A donor in a parabolic dot and a tilted magnetic field

The dot has frequency 0.5 along an axis at sin²θ = 0.5 to z, and 4 across it, and B = 2 lies along z. In effective atomic units and without spin, H = ½(p + A)² + 4.0625x² + 8y² + 4.0625z² − 7.875xz − 1/r, with A = (−y, x, 0). Enclose E, the lowest level with even parity under inversion, in the 3D continuum.

Bounds, including intermediate ones, are rounded outwards (lower ones down, upper ones up). Gaps and percentages come from the printed numbers.

Expanded, H = H₀ − 1/r with H₀ = ½p² + 4.5625x² + 8.5y² + 4.0625z² − 7.875xz + L_z. Its normal modes have Ω⁶ − 36.25Ω⁴ + 296.5Ω² − 64 = 0, or Ω = 0.4710, 3.466 and 4.900. So its spectrum in the sector starts at E₀ ≈ 4.419.

By the diamagnetic inequality, 0.205(p + A)² − 1/r ≥ −0.5/0.41. The rest of H is at least 3.341, so E ≥ 2.121. Giving 0.16p² to the attraction puts its level n = 1 at −0.5/0.32. Then H₀ − 0.16p² has Ω⁶ − 25.29Ω⁴ + 135.4904Ω² − 0.8617 = 0, or Ω = 0.07980, 2.774 and 4.194, so it's at least 3.523. Together, E ≥ 1.960. From above, the trial function e^(−λr) with nℓ, m = 1s, 0 has ⟨H⟩ = 0.5λ² − λ + 17.125/λ², and λ = 2.7 gives E ≤ 3.295.

To prove E ≥ ε, show that H − ε has no negative eigenvalue. For a share t of the kinetic energy, write H − ε = [t(p² + λ²)/2 − 1/r] + W. The bracket is diagonal in the Sturmians, which are Coulomb functions with the common exponent λ and ⟨1/r⟩ = 1. Its entries are tλn − 1, with n = radial nodes + ℓ + 1, so only the first few are negative. If W ≥ 0, then W ≥ WP(PWP)⁻¹PW for any projector P (Aronszajn), and with P on a few Sturmians that leaves a finite matrix. For one function φ, with w = ⟨s, Wφ⟩ on each Sturmian s, the determinant changes sign, so that one negative eigenvalue is lifted, if ⟨φ, Wφ⟩ + Σw²/(tλn − 1) < 0. Sturmians left out of a table have w = 0.

Take t = 0.234, λ = 3.5 and ε = 2.37. Then H₀ − 0.117p² has Ω⁶ − 28.2355Ω⁴ + 172.616Ω² − 10.7076 = 0, or Ω = 0.25034, 2.9724 and 4.3975, so it's at least 3.8101. That is at least ε + tλ²/2 = 3.80325, so W ≥ 0. For the single Sturmian φ with nℓ, m = 1s, 0, which L_z annihilates,
  Wφ = [2.681/r − 8.495 + 4.5625x² + 8.5y² + 4.0625z² − 7.875xz]φ.
The table has each operator's element between s and φ at λ = 1. By scaling, w is their sum with the weights −8.495/3.5 ≈ −2.4271, 4.5625/3.5³ ≈ 0.10641, 8.5/3.5³ ≈ 0.19825, 4.0625/3.5³ ≈ 0.094752 and −7.875/3.5³ ≈ −0.18367, plus 2.681 for s = φ.
s (nℓ, m) | overlap | x² | y² | z² | xz | w | tλn − 1 | w²/(tλn − 1)
1s, 0 | 1 | 1 | 1 | 1 | 0 | 0.6533 | −0.181 | −2.358
2s, 0 | −√2/2 | −3√2/2 | −3√2/2 | −3√2/2 | 0 | 0.8689 | 0.638 | 1.183
3s, 0 | 0 | √3 | √3 | √3 | 0 | 0.6918 | 1.457 | 0.3285
3d, 2 | 0 | 3/2 | −3/2 | 0 | 0 | −0.1378 | 1.457 | 0.01303
3d, 1 | 0 | 0 | 0 | 0 | −3/2 | 0.2755 | 1.457 | 0.05209
3d, 0 | 0 | −√6/2 | −√6/2 | √6 | 0 | −0.1410 | 1.457 | 0.01365
3d, −1 | 0 | 0 | 0 | 0 | 3/2 | −0.2755 | 1.457 | 0.05209
3d, −2 | 0 | 3/2 | −3/2 | 0 | 0 | −0.1378 | 1.457 | 0.01303
4s, 0 | 0 | −1/2 | −1/2 | −1/2 | 0 | −0.1997 | 2.276 | 0.01752
4d, 2 | 0 | −√6/4 | √6/4 | 0 | 0 | 0.05624 | 2.276 | 0.0014
4d, 1 | 0 | 0 | 0 | 0 | √6/4 | −0.1125 | 2.276 | 0.0056
4d, 0 | 0 | 1/2 | 1/2 | −1 | 0 | 0.05758 | 2.276 | 0.0015
4d, −1 | 0 | 0 | 0 | 0 | −√6/4 | 0.1125 | 2.276 | 0.0056
4d, −2 | 0 | −√6/4 | √6/4 | 0 | 0 | 0.05624 | 2.276 | 0.0014
The last column and ⟨φ, Wφ⟩ = 0.6533 add up to −0.016 < 0. That lifts the bracket's only negative entry, so E ≥ 2.37.

Now P takes all Sturmians with n ≤ N. The upper bound is Rayleigh–Ritz's in the same shells, with its own λ, and both are checked in interval arithmetic.
N | functions | λ | t | lower | upper | gap/binding | seconds, given λ
1 | 1 | 3.5 | 0.234 | 2.37 | 3.30 | 0.50 | 0.04
2 | 2 | 4.5 | 0.156 | 2.44 | 2.91 | 0.25 | 0.05
3 | 8 | 4 | 0.183 | 2.474 | 2.67 | 0.10 | 0.04
5 | 29 | 4 | 0.178 | 2.536 | 2.564 | 0.015 | 0.06
7 | 72 | 6 | 0.0915 | 2.5468 | 2.5524 | 0.0030 | 0.1
10 | 190 | 6 | 0.0914 | 2.54931 | 2.55000 | 3.7e-4 | 0.6
14 | 504 | 5 | 0.1248 | 2.549523 | 2.549563 | 2.1e-5 | 6
With E₀ ≈ 4.4187711, the binding energy obeys 1.869208 ≤ E₀ − E ≤ 1.869249, and relative gaps use its lower end. The earlier lower bounds fall short of the best upper one by 23% (diamagnetic inequality), 32% (shared kinetic energy) and 9.6% (one-function projection).

Keeping only the lowest angular momenta, at N = 10 and the same λ, with t searched afresh:
max ℓ | its weight in ψ at N = 14 (uncertified) | lower | upper
0 | 0.9315 | 2.476 | 2.82
2 | 0.0613 | 2.537 | 2.591
4 | 0.0062 | 2.5473 | 2.5574
6 | 8.5e-4 | 2.54900 | 2.5513

The best Ritz function's moments (uncertified), with the first trial's in brackets, are ⟨1/r⟩ ≈ 2.21 (2.70), ⟨x²⟩ ≈ 0.191 (0.137), ⟨y²⟩ ≈ 0.103 (0.137), ⟨z²⟩ ≈ 0.197 (0.137), ⟨xz⟩ ≈ 0.0885 (0) and ⟨L_z⟩ ≈ −0.0413 (0).

Varying B:
B | E₀ | binding at least | at most
0.7 | 4.271 | 1.8345 | 1.8347
1.4 | 4.334 | 1.8493 | 1.8495
2 | 4.419 | 1.8692 | 1.8693
2.8 | 4.573 | 1.9041 | 1.9044

The sector's lowest level of H + gz² is concave in g, and its slope is the mean ⟨z²⟩. So the chords between lower bounds at ±g and E ≤ 2.549563 enclose that mean.
g | lower at g | lower at −g | mean ≥ | ≤
0.04 | 2.557348 | 2.541526 | 0.1946 | 0.2010
0.004 | 2.550310 | 2.548676 | 0.186 | 0.222
0.0004 | 2.549601 | 2.549444 | 0.09 | 0.30